12 repelling beads joined by 11 springs into a tree

Classical beads a to l move in a plane. Each of the springs ab, bc, bk, bl, cd, de, dh, ef, eg, hi, hj has the energy r²/2, and each of the 66 pairs of beads adds 1/r, r being their distance. Springs can cross. Enclose the lowest energy E₀.

Bounds are rounded outwards (lower ones down, upper ones up), the best c down, and energies in other dimensions up. Unless stated otherwise, gaps come from the printed bounds.

For any w > 0, 1/r ≥ m(w) − wr²/2 with m = (3/2)w^(1/3), and equality at w = 1/r³. Giving each pair a weight w leaves Σ m(w) plus a quadratic form in the positions, with the matrix Ω = L − L(w), where L is the springs' graph Laplacian and L(w) that of the weights. So Ω ⪰ 0 proves E₀ ≥ Σ m(w).

Equal weights. The degrees are 1, 4, 2, 3, 3, 1, 1, 3, 1, 1, 1, 1, and det(λ − L) = λ(λ − 1)⁴(λ² − 4λ + 1)(λ² − 6λ + 6)(λ³ − 8λ² + 15λ − 2). Its lowest nonzero root, 0.1442, must cover the eigenvalue 12w of L(w), so w = 0.01201 (rounded down) and E₀ ≥ 22.67.

Paths. There are 11, 16, 13, 14, 12 pairs at graph distances D = 1, 2, 3, 4, 5. Try w = c/D³. By Cauchy–Schwarz a pair's r² is at most D times the sum of r² along a shortest path, so it loads each spring there by c/D², shared equally among such paths. The loads, divided by c, are
cd: 1 + 3/4 + 9/9 + 10/16 + 12/25 = 3.855
bc: 1 + 4/4 + 5/9 + 10/16 + 12/25 = 3.6606
de dh: 1 + 4/4 + 7/9 + 9/16 + 6/25 = 3.5803
ab bk bl: 1 + 3/4 + 1/9 + 2/16 + 4/25 = 2.1461
ef eg hi hj: 1 + 2/4 + 2/9 + 3/16 + 3/25 = 2.0297
Loads up to 1 keep Ω ⪰ 0, so c ≈ 0.2594. The unrounded c gives m ≈ 0.9566, 0.4783, 0.3189, 0.2392, 0.1913 and E₀ ≥ 27.96. Testing Ω directly allows c = 0.3453, for 30.76.

Free weights. E is convex in the Gram matrix of the beads, so its minimum in 11 dimensions is easy to find, and its unrounded distances give the best w, here rounded down.
pairs | D | r | w | m | r in 2D
ab bk bl | 1 | 1.287 | 0.468 | 1.1646 | 1.26–1.35
bc | 1 | 1.706 | 0.201 | 0.8787 | 1.73
cd | 1 | 1.718 | 0.197 | 0.8728 | 1.73
de dh | 1 | 1.659 | 0.218 | 0.9028 | 1.67
ef eg hi hj | 1 | 1.251 | 0.51 | 1.1984 | 1.24–1.25
ac ck cl | 2 | 2.614 | 0.056 | 0.5739 | 2.37–3.08
ak al kl | 2 | 1.910 | 0.143 | 0.7844 | 1.60–2.44
bd | 2 | 3.423 | 0.0249 | 0.4380 | 3.46
ce ch | 2 | 2.971 | 0.0381 | 0.5047 | 2.99
df dg di dj | 2 | 2.692 | 0.0512 | 0.5570 | 2.72–2.73
eh | 2 | 2.778 | 0.0466 | 0.5398 | 2.81
fg ij | 2 | 1.775 | 0.178 | 0.8438 | 1.69
ad dk dl | 3 | 4.233 | 0.0131 | 0.3536 | 3.96–4.81
be bh | 3 | 4.549 | 0.0106 | 0.3295 | 4.59
cf cg ci cj | 3 | 3.874 | 0.0171 | 0.3864 | 3.57–4.22
ei ej fh gh | 3 | 3.653 | 0.0205 | 0.4105 | 3.36–4.04
ae ah ek el hk hl | 4 | 5.301 | 0.00671 | 0.2829 | 4.68–5.89
bf bg bi bj | 4 | 5.344 | 0.00655 | 0.2807 | 4.91–5.84
fi fj gi gj | 4 | 4.421 | 0.0115 | 0.3386 | 3.46–5.26
af ag ai aj fk fl gk gl ik il jk jl | 5 | 6.052 | 0.00451 | 0.2478 | 4.68–7.14
Ω has the diagonal 0.145, 2.323, 1.289, 2.098, 1.606, 0.18, 0.18, 1.606, 0.18, 0.18, 0.145, 0.145, and exact elimination finds only the positive pivots 0.145, 0.377, 0.331, 0.630, 1.01, 0.004, 0.003, 0.05, 0.001, 0.0004, 0.001. So E₀ ≥ 33.87. Weights of 14 digits (0.02 s) give 33.90, and with the best of 150 descents in 2D,
33.90 ≤ E₀ ≤ 34.18.

Relative to the upper bound, the gap is 34% with equal weights, 18% with paths, 10% with the best c and 0.82% with free weights. The relaxed optimum spans 6 dimensions (numerically), with Σx² = 66.0, 21.8, 1.82, 1.82, 1.58, 1.58 along its principal axes. The trial has Σx² = 69.5, 26.7. Of the gap, from unrounded values, 0.4% is the quadratic form Ω, and the tangents lose 99.6%, led by the rows of ak (35.6%), af (18.1%) and fi (11.4%). The best energies found in 1D (50.55) and in 3D (33.92) obey the same bound.